What does it cost to align the spins of U⁴⁴⁺?

U⁴⁴⁺ (cadmium-like uranium) has 48 electrons and a fixed nucleus, with H = Σᵢ(−½∇ᵢ² − 92/rᵢ) + W (continuum, nonrelativistic, atomic units), where W sums 1/rᵢⱼ over 1128 pairs. Bound the lowest energy E(S) at total spin S = 0, 4, 7, 11, 14, 18, 19, 23 and 24, and compare it with the ground state's, E₀.

Bounds, including those on the percentage cost of full polarization, are rounded outwards (lower ones down, upper ones up). Gaps and percentages come from the printed numbers.

The Hartree–Fock determinant [Kr] 4d¹⁰ 4f² ³H gives E₀ ≤ −24459. A multiplet of spin S or more has a component with 24 + S electrons up and 24 − S down, which fill levels separately. Without W, shell n holds n² of each at −4232/n²:

S | up, by shell | down, by shell | Σ 1/(2n²) | E(S) ≥
0 | 1 + 4 + 9 + 10 | 1 + 4 + 9 + 10 | 29/8 | −30682
4 | 1 + 4 + 9 + 14 | 1 + 4 + 9 + 6 | 29/8 | −30682
7 | 1 + 4 + 9 + 16 + 1 | 1 + 4 + 9 + 3 | 2891/800 | −30587
11 | 1 + 4 + 9 + 16 + 5 | 1 + 4 + 8 | 319/90 | −30001
14 | 1 + 4 + 9 + 16 + 8 | 1 + 4 + 5 | 1547/450 | −29098
18 | 1 + 4 + 9 + 16 + 12 | 1 + 4 + 1 | 1483/450 | −27894
19 | 1 + 4 + 9 + 16 + 13 | 1 + 4 | 163/50 | −27593
23 | 1 + 4 + 9 + 16 + 17 | 1 | 71/25 | −24038
24 | 1 + 4 + 9 + 16 + 18 | 0 | 59/25 | −19976

This already excludes S ≥ 23 for the ground state. Smearing the 48 electrons to Gaussians of width s lowers their repulsion, and their difference from a screening charge (charges q shaped like exp(−r²/a²)) has a positive Coulomb energy. Dropping that square gives Onsager's inequality W ≥ Σᵢu(rᵢ) − D, with u(r) = maxₛ[Σq erf(r/√(a² + s²))/r − 1/(√(2π)s)] and D = ΣΣqq′/√(π(a² + a′²)). That leaves independent electrons, whose lowest levels we add up. In −½∇² − 92/r + u with no condition on the spin, (q, a) = (1.5, 0.015), (5.8, 0.043), (16.1, 0.11), (24.5, 0.28) gives D ≤ 5713.87 and, per electron, the lower bounds 1s² −3793.72, 2s² −723.17, 2p⁶ −703.80, 3s² −236.53, 3p⁶ −226.96, 3d¹⁰ −208.79, 4s² −105.17, 4p⁶ −100.69, 4d¹⁰ −92.39, 4f² −81.64, so E₀ ≥ −19080.96 − 5713.87 ≥ −24795.

Refitting the screening for each S, and taking a determinant of that spin, brackets each excitation energy:

S | determinant | E(S) ≤ | E(S) ≥ | E(S) − E₀
0 | [Kr] 4d¹⁰ 4f² | −24459 | −24795 | 0 to 336
4 | [Kr] 4d⁷ 4f⁵ | −24428 | −24763 | 0 to 367
7 | [Ar] 3d¹⁰ 4s² 4p⁵ 4d⁵ 4f⁷ 5s | −24369 | −24700 | 0 to 426
11 | [Ar] 3d⁹ 4s 4p³ 4d⁵ 4f⁷ 5s 5p³ 5d | −24087 | −24402 | 57 to 708
14 | [Ar] 3d⁶ 4s 4p³ 4d⁵ 4f⁷ 5s 5p³ 5d⁴ | −23611 | −23905 | 554 to 1184
18 | [Ne] 3s² 3p³ 3d⁵ 4s 4p³ 4d⁵ 4f⁷ 5s 5p³ 5d⁵ 5f³ | −22879 | −23144 | 1315 to 1916
19 | [Ne] 3s 3p³ 3d⁵ 4s 4p³ 4d⁵ 4f⁷ 5s 5p³ 5d⁵ 5f⁴ | −22679 | −22935 | 1524 to 2116
23 | 1s² 2s 2p³ 3s 3p³ 3d⁵ 4s 4p³ 4d⁵ 4f⁷ 5s 5p³ 5d⁵ 5f⁷ 5g | −19862 | −20056 | 4403 to 4933
24 | 1s 2s 2p³ 3s 3p³ 3d⁵ 4s 4p³ 4d⁵ 4f⁷ 5s 5p³ 5d⁵ 5f⁷ 5g² | −16020 | −16180 | 8279 to 8775

Here are the certificates for four of these rows. For S = 7, (q, a) = (1.7, 0.016), (6.1, 0.045), (16.9, 0.12), (22.9, 0.28) and D ≤ 5665.03 (the unrounded sum of self-energies near 72.1, 330, 950, 747 and cross terms near 245, 268, 157, 908, 556, 1434). For S = 11, (q, a) = (2, 0.017), (7.4, 0.052), (19.9, 0.14), (18.3, 0.35) and D ≤ 5400.29 (the unrounded sum of self-energies near 93.9, 420, 1128, 382 and cross terms near 305, 318, 118, 1113, 432, 1090). For S = 19, (q, a) = (2.2, 0.018), (8.7, 0.057), (15.8, 0.17), (21, 0.42) and D ≤ 4534.26 (the unrounded sum of self-energies near 107, 530, 586, 419 and cross terms near 361, 229, 124, 865, 486, 826). For S = 24, (q, a) = (1.7, 0.025), (5.4, 0.069), (15.4, 0.17), (25.5, 0.42) and D ≤ 3672.71 (the unrounded sum of self-energies near 46.1, 169, 557, 618 and cross terms near 141, 172, 116, 511, 365, 978). Lower bounds on the filled levels:

subshell | S = 7 | S = 11 | S = 19 | S = 24
1s | 1↑ 1↓ −3797.00 | 1↑ 1↓ −3806.96 | 1↑ 1↓ −3845.33 | 1↑ −3944.63
2s | 1↑ 1↓ −725.50 | 1↑ 1↓ −733.46 | 1↑ 1↓ −766.62 | 1↑ −816.21
2p | 3↑ 3↓ −706.41 | 3↑ 3↓ −714.73 | 3↑ 3↓ −749.07 | 3↑ −806.43
3s | 1↑ 1↓ −237.02 | 1↑ 1↓ −242.99 | 1↑ −264.09 | 1↑ −283.49
3p | 3↑ 3↓ −227.54 | 3↑ 3↓ −233.70 | 3↑ −255.93 | 3↑ −277.59
3d | 5↑ 5↓ −209.65 | 5↑ 4↓ −216.16 | 5↑ −241.17 | 5↑ −265.96
4s | 1↑ 1↓ −105.66 | 1↑ −109.00 | 1↑ −118.32 | 1↑ −125.37
4p | 3↑ 2↓ −101.19 | 3↑ −104.61 | 3↑ −114.29 | 3↑ −122.02
4d | 5↑ −92.91 | 5↑ −96.50 | 5↑ −107.05 | 5↑ −115.48
4f | 7↑ −81.93 | 7↑ −85.92 | 7↑ −97.97 | 7↑ −106.22
5s | 1↑ −59.53 | 1↑ −60.83 | 1↑ −64.48 | 1↑ −66.92
5p | empty | 3↑ −58.66 | 3↑ −62.41 | 3↑ −65.08
5d | empty | 1↑ −54.75 | 5↑ −58.72 | 5↑ −61.54
5f | empty | empty | 4↑ −54.13 | 7↑ −56.64
5g | empty | empty | empty | 2↑ −50.86

So E(7) ≥ −19034.10 − 5665.03 ≥ −24700, E(11) ≥ −19001.17 − 5400.29 ≥ −24402, E(19) ≥ −18400.11 − 4534.26 ≥ −22935 and E(24) ≥ −12506.62 − 3672.71 ≥ −16180. As −24402 > −24459, every ground state of U⁴⁴⁺ has S ≤ 10. S = 7 is not excluded: its determinant is 90 above the best one, but its gap is 331. Between neighbouring rows the bounds prove E(11) < E(14), E(14) < E(18), E(19) < E(23) and E(23) < E(24).

Each gap, split by evaluating the steps in the determinant, against its exchange energy X (uncertified):

S | gap | smearing loss | dropped square | the rest | X | gap/X
0 | 336 | 148 | 185 | 3 | 354 | 0.95
4 | 335 | 147 | 184 | 4 | 356 | 0.94
7 | 331 | 144 | 183 | 4 | 356 | 0.93
11 | 315 | 137 | 175 | 3 | 351 | 0.90
14 | 294 | 127 | 166 | 1 | 339 | 0.87
18 | 265 | 112 | 150 | 3 | 331 | 0.80
19 | 256 | 109 | 145 | 2 | 331 | 0.77
23 | 194 | 79 | 113 | 2 | 305 | 0.64
24 | 160 | 59 | 99 | 2 | 283 | 0.57

From S = 0 to 24 the antiparallel pairs, which no Fermi hole keeps apart, go from 576 to 0, and the smearing loss from 42% to 21% of X. Full polarization costs between 33.8% and 35.4% of the total binding energy.